Frustrating spins 1/2 on an 11-site fragment of the triangular lattice

All 11 sites have spin s = 1/2. H = Σ J Sᵢ·Sⱼ over 14 bonds:
J = 1 on 1–3, 2–3, 3–4, 3–5, 5–6, 6–7, 7–9, 8–9, 9–10, 9–11
J = x on 1–4, 2–5, 7–8, 10–11
As x rises from 0, bound the first point x* at which the ground state's total spin changes.

Bounds are rounded outwards (lower ones down, upper ones up), and the intercepts and slopes of the states' lines are rounded up. Percentages come from the printed bounds.

Write H = A + xB. For x ≤ 0, Lieb–Mattis applies to the sublattices {1,2,4,5,7,8,10,11} and {3,6,9}, of spins 8×1/2 = 4 and 3×1/2 = 3/2, so S = 5/2. Let E be the lowest energy with S = 5/2, and F that of the other 5 sectors. Certified diagonalization (<0.1 s) gives, at x = 0:
S | multiplets | energy ≥ | slope ⟨B⟩ ≤
1/2 | 132 | −3.708 | 0.745
3/2 | 165 | −3.791 | 0.828
5/2 | 110 | −3.868 | 0.901
7/2 | 44 | −2.594 | 0.990
9/2 | 10 | −0.065 | 0.991
11/2 | 1 | 2.499 | 1.001

Split B into solvable pieces:
  S₁·S₄ ≥ −(1/2)×(1/2 + 1) = −0.75; likewise S₁₀·S₁₁
  S₂·S₅ ≥ −(1/2)×(1/2 + 1) = −0.75; likewise S₇·S₈
So B ≥ −2×0.75 − 2×0.75 = −3. By Weyl, F ≥ −3.791 − 3x while E's state at x = 0 gives E ≤ −3.867 + 0.901x, so x* ≥ 0.076/3.901 ≥ 0.0194.

E and F are concave, so they lie above their chords and below their states' lines ⟨A⟩ + x⟨B⟩. The spin holds while one of E's lines is under F's chords, and has changed once one of F's lines is under E's chords. A coarse scan first finds the spin changed at x = 1, so start there.
x = 1: E ≥ −3.052 with line −3.732 + 0.681x, and F ≥ −4.001 (S = 1/2) with line −2.499 − 1.499x.
  −3.867 + 0.901x minus F's chord is −0.076 at 0 and 1.035 at 1, so x* ≥ 1×0.076/1.111 ≥ 0.068.
  −2.499 − 1.499x minus E's chord is 1.369 at 0 and −0.946 at 1, so x* ≤ 1×1.369/2.315 ≤ 0.60.
x = 0.3: E ≥ −3.602 with line −3.861 + 0.864x, and F ≥ −3.558 (S = 3/2) with line −3.772 + 0.714x.
  [0, 0.3] is safe: at worst, at 0.3, −3.601 < −3.558.
  −3.861 + 0.864x minus F's chord is −0.0438 at 0.3 and 1.004 at 1, so x* ≥ 0.3 + 0.7×0.0438/1.0478 ≥ 0.32.
  −2.499 − 1.499x minus E's chord is 0.6533 at 0.3 and −0.946 at 1, so x* ≤ 0.3 + 0.7×0.6533/1.5993 ≤ 0.59.
x = 0.5: E ≥ −3.433 with line −3.846 + 0.828x, and F ≥ −3.427 (S = 3/2) with line −3.722 + 0.592x.
  [0.3, 0.5] is safe: at worst, at 0.5, −3.432 < −3.427.
  −3.846 + 0.828x minus F's chord is −0.005 at 0.5 and 0.983 at 1, so x* ≥ 0.5 + 0.5×0.005/0.988 ≥ 0.502.
  −3.722 + 0.592x minus E's chord is 0.007 at 0.5 and −0.078 at 1, so x* ≤ 0.5 + 0.5×0.007/0.085 ≤ 0.542.
x = 0.55: E ≥ −3.392 with line −3.841 + 0.818x, and F ≥ −3.444 (S = 1/2) with line −2.815 − 1.141x.
  −3.841 + 0.818x minus F's chord is −0.005 at 0.5 and 0.0529 at 0.55, so x* ≥ 0.5 + 0.05×0.005/0.0579 ≥ 0.504.
  −2.815 − 1.141x minus E's chord is 0.0475 at 0.5 and −0.05055 at 0.55, so x* ≤ 0.5 + 0.05×0.0475/0.09805 ≤ 0.525.
x = 0.51: E ≥ −3.4244 with line −3.8455 + 0.8259x, and F ≥ −3.4208 (S = 3/2) with line −3.7189 + 0.5849x.
  [0.5, 0.51] is safe: at worst, at 0.51, −3.424 < −3.421.
  −3.8455 + 0.8259x minus F's chord is −0.003491 at 0.51 and 0.052745 at 0.55, so x* ≥ 0.51 + 0.04×0.003491/0.056236 ≥ 0.512.
x = 0.53: E ≥ −3.408 with line −3.8433 + 0.8217x, and F ≥ −3.4205 (S = 1/2) with line −2.8176 − 1.1374x.
  −3.8455 + 0.8259x minus F's chord is −0.003491 at 0.51 and 0.012727 at 0.53, so x* ≥ 0.51 + 0.02×0.003491/0.016218 ≥ 0.5143.
  −2.8176 − 1.1374x minus E's chord is 0.026726 at 0.51 and −0.012422 at 0.53, so x* ≤ 0.51 + 0.02×0.026726/0.039148 ≤ 0.5237.
x = 0.52: E ≥ −3.4162 with line −3.8444 + 0.8238x, and F ≥ −3.415 (S = 3/2) with line −3.7153 + 0.5778x.
  [0.51, 0.52] is safe: at worst, at 0.52, −3.416 < −3.415.
  −3.8455 + 0.8259x minus F's chord is −0.001032 at 0.52 and 0.012727 at 0.53, so x* ≥ 0.52 + 0.01×0.001032/0.013759 ≥ 0.5207.

So 0.5207 ≤ x* ≤ 0.5237. The width is 0.58% of the lower end, and Weyl's bound reached 3.7% of that end. To first order in x, S = 1/2 would cross at (−3.708 + 3.868)/(0.901 − 0.745) ≈ 1.03. Classical spins start to cant near 0.500. Further diagonalization finds a ground state with S = 1/2 at x = 0.525, 1, 1.5, 2, 3, 5 and 10.